A particle in a polyomino of 20 squares

· · A B ·
C D E F G
H I J K L
M N O P Q
R S T · ·

A to T are unit squares. Bound the lowest eigenvalue λ of the continuum −∇² in the lettered region, with ψ = 0 on its walls. Which shared edges matter most to the lower bound?

Bounds are rounded outwards (lower ones down, upper ones up). Gaps, losses and percentages come from the printed bounds.

Enlarging the region lowers λ, so the enclosing 5×5 box gives λ ≥ π²(1/25 + 1/25) ≥ 0.7895. Rounding it into a disc of the same area 20 also lowers it (Faber–Krahn), so λ ≥ 2.4048²π/20 ≥ 0.9084. Along a wall-to-wall chord of length ℓ, the kinetic energy is at least π²/ℓ² per unit probability. Summed over the axis-parallel chords through a point, 1/ℓ² is 1/25 + 1/25 = 2/25 in E, J and O; 1/25 + 1/16 = 41/400 in C, D, F, H, I, K, M, N and P; 1/25 + 1/9 = 34/225 in G, L, Q and T; 1/16 + 1/9 = 25/144 in R and S; 1/25 + 1/4 = 29/100 in A; 1/16 + 1/4 = 5/16 in B. So λ ≥ 2π²/25 ≥ 0.7895.

The inscribed 5×3 rectangle CDEFGHIJKLMNOPQ gives λ ≤ 34π²/225 ≤ 1.492. A better trial state mixes the normalized ground states of three rectangles, each extended by zero: u₁ on CDEFGHIJKLMNOPQ (5×3, level 1.492), u₂ on CDEHIJMNORST (3×4, level 1.714) and u₃ on ABEFJKOP (2×4, level 3.085). Where they overlap, (∫uᵢuⱼ, ∫∇uᵢ·∇uⱼ) is (0.652, 0.661) for u₁u₂; (0.657, 0.665) for u₁u₃; (0.140, −0.456) for u₂u₃. These are rounded to the safe side, and ψ = 5u₁ + 5u₂ + 2u₃ has ∫ψ² ≥ 102.54 and ∫|∇ψ|² ≤ 129.72, so λ ≤ 1.266.

Hersch's method gives each shared edge its own number p, and adds p∫ψ² over that edge to the energy on one side and −p∫ψ² on the other, which changes nothing in total. Each square then separates into intervals with these Robin coefficients at their ends (∞ at walls), and λ is at least the lowest square's level. The table gives each interval's two coefficients and its ground state, with rounded constants and coordinates measured within the square, and adds up the exact levels, each rounded down.

square | x ends: ground state | y ends: ground state | level ≥
A | (∞, 0.16): sin(1.67x) | (−1.51, ∞): sinh(1.30(1−y)) | 2.777 − 1.696 = 1.081
B | (−0.16, ∞): sin(1.46(1−x)) | (−1.33, ∞): sinh(1.03(1−y)) | 2.136 − 1.058 = 1.078
C | (∞, −0.88): sin(0.593x) | (−0.74, ∞): sin(0.861(1−y)) | 0.351 + 0.740 = 1.091
D | (0.88, −0.58): sinh(0.438x + 0.55) | (−0.54, ∞): sin(1.12(1−y)) | −0.192 + 1.259 = 1.067
E | (0.58, 0.18): cos(0.826x − 0.61) | (−0.39, 1.51): sin(0.620(1−y) + 0.39) | 0.682 + 0.383 = 1.065
F | (−0.18, 1.25): sin(0.785(1−x) + 0.56) | (−0.31, 1.33): sin(0.671(1−y) + 0.47) | 0.615 + 0.449 = 1.064
G | (−1.25, ∞): sinh(0.888(1−x)) | (−0.28, ∞): sin(1.37(1−y)) | −0.789 + 1.874 = 1.085
H | (∞, −0.87): sin(0.616x) | (0.09, 0.74): cos(0.834y − 0.11) | 0.380 + 0.694 = 1.074
I | (0.87, −0.17): cos(0.667x − 0.92) | (0.15, 0.54): cos(0.788y − 0.19) | 0.445 + 0.621 = 1.066
J | (0.17, 0.27): cos(0.650x − 0.26) | (0.3, 0.39): cos(0.807y − 0.36) | 0.422 + 0.650 = 1.072
K | (−0.27, 0.93): sin(0.578(1−x) + 0.56) | (0.48, 0.31): cos(0.857y − 0.51) | 0.333 + 0.735 = 1.068
L | (−0.93, ∞): sin(0.455(1−x)) | (0.69, 0.28): cos(0.930y − 0.64) | 0.207 + 0.865 = 1.072
M | (∞, −0.81): sin(0.741x) | (0.84, −0.09): cos(0.732y − 0.85) | 0.548 + 0.535 = 1.083
N | (0.81, −0.02): cos(0.779x − 0.80) | (0.86, −0.15): cos(0.683y − 0.90) | 0.607 + 0.466 = 1.073
O | (0.02, 0.67): cos(0.753x − 0.027) | (1.41, −0.3): sin(0.705y + 0.46) | 0.567 + 0.496 = 1.063
P | (−0.67, 0.93): sinh(0.579(1−x) + 0.73) | (∞, −0.48): sin(1.19y) | −0.335 + 1.407 = 1.072
Q | (−0.93, ∞): sin(0.455(1−x)) | (∞, −0.69): sin(0.935y) | 0.207 + 0.874 = 1.081
R | (∞, −0.79): sin(0.777x) | (∞, −0.84): sin(0.682y) | 0.604 + 0.464 = 1.068
S | (0.79, 0.03): cos(0.810x − 0.77) | (∞, −0.86): sin(0.639y) | 0.656 + 0.408 = 1.064
T | (−0.03, ∞): sin(1.55(1−x)) | (∞, −1.41): sinh(1.16y) | 2.407 − 1.336 = 1.071

Hence λ ≥ 1.063, set by O. Subdividing tightens this. Each row below uses the optimal p on its grid for the lower bound, and Rayleigh–Ritz with piecewise biquadratic functions for the upper one. Graded parts grow as 1:3:5:… from both ends.

parts per side | numbers p | functions | lower | upper | gap/upper | time
1 | 30 | 61 | 1.070 | 1.134 | 5.6% | 10 ms
2 equal | 140 | 281 | 1.095 | 1.128 | 2.9% | 20 ms
4 equal | 600 | 1201 | 1.110 | 1.125 | 1.3% | 70 ms
8 equal | 2480 | 4961 | 1.1175 | 1.1238 | 0.56% | 0.3 s
8 graded | 2480 | 4961 | 1.1198 | 1.1233 | 0.31% | 0.3 s
16 graded | 10080 | 20161 | 1.12219 | 1.12317 | 0.087% | 1.5 s

The certificate's 1.063 closes 72% of the gap between Faber–Krahn's 0.9084 and the upper bound 1.12317.

The undivided squares give 1.070 with optimal p. Here one edge at a time is held at p = 0, a plain Neumann cut, and the others are re-optimized.

edge | size of its best p | λ ≥ | loss
O–T | 1.41 | 0.976 | 0.094
A–E | 1.51 | 0.985 | 0.085
H–I | 0.87 | 1.001 | 0.069
K–L | 0.93 | 1.008 | 0.062
B–F | 1.33 | 1.014 | 0.056
F–G | 1.26 | 1.014 | 0.056
N–S | 0.86 | 1.017 | 0.053
M–N | 0.81 | 1.017 | 0.053
O–P | 0.67 | 1.027 | 0.043
D–I | 0.54 | 1.030 | 0.040
E–J | 0.39 | 1.035 | 0.035
D–E | 0.57 | 1.039 | 0.031
K–P | 0.48 | 1.041 | 0.029
J–O | 0.30 | 1.046 | 0.024

No other edge costs more than the last row.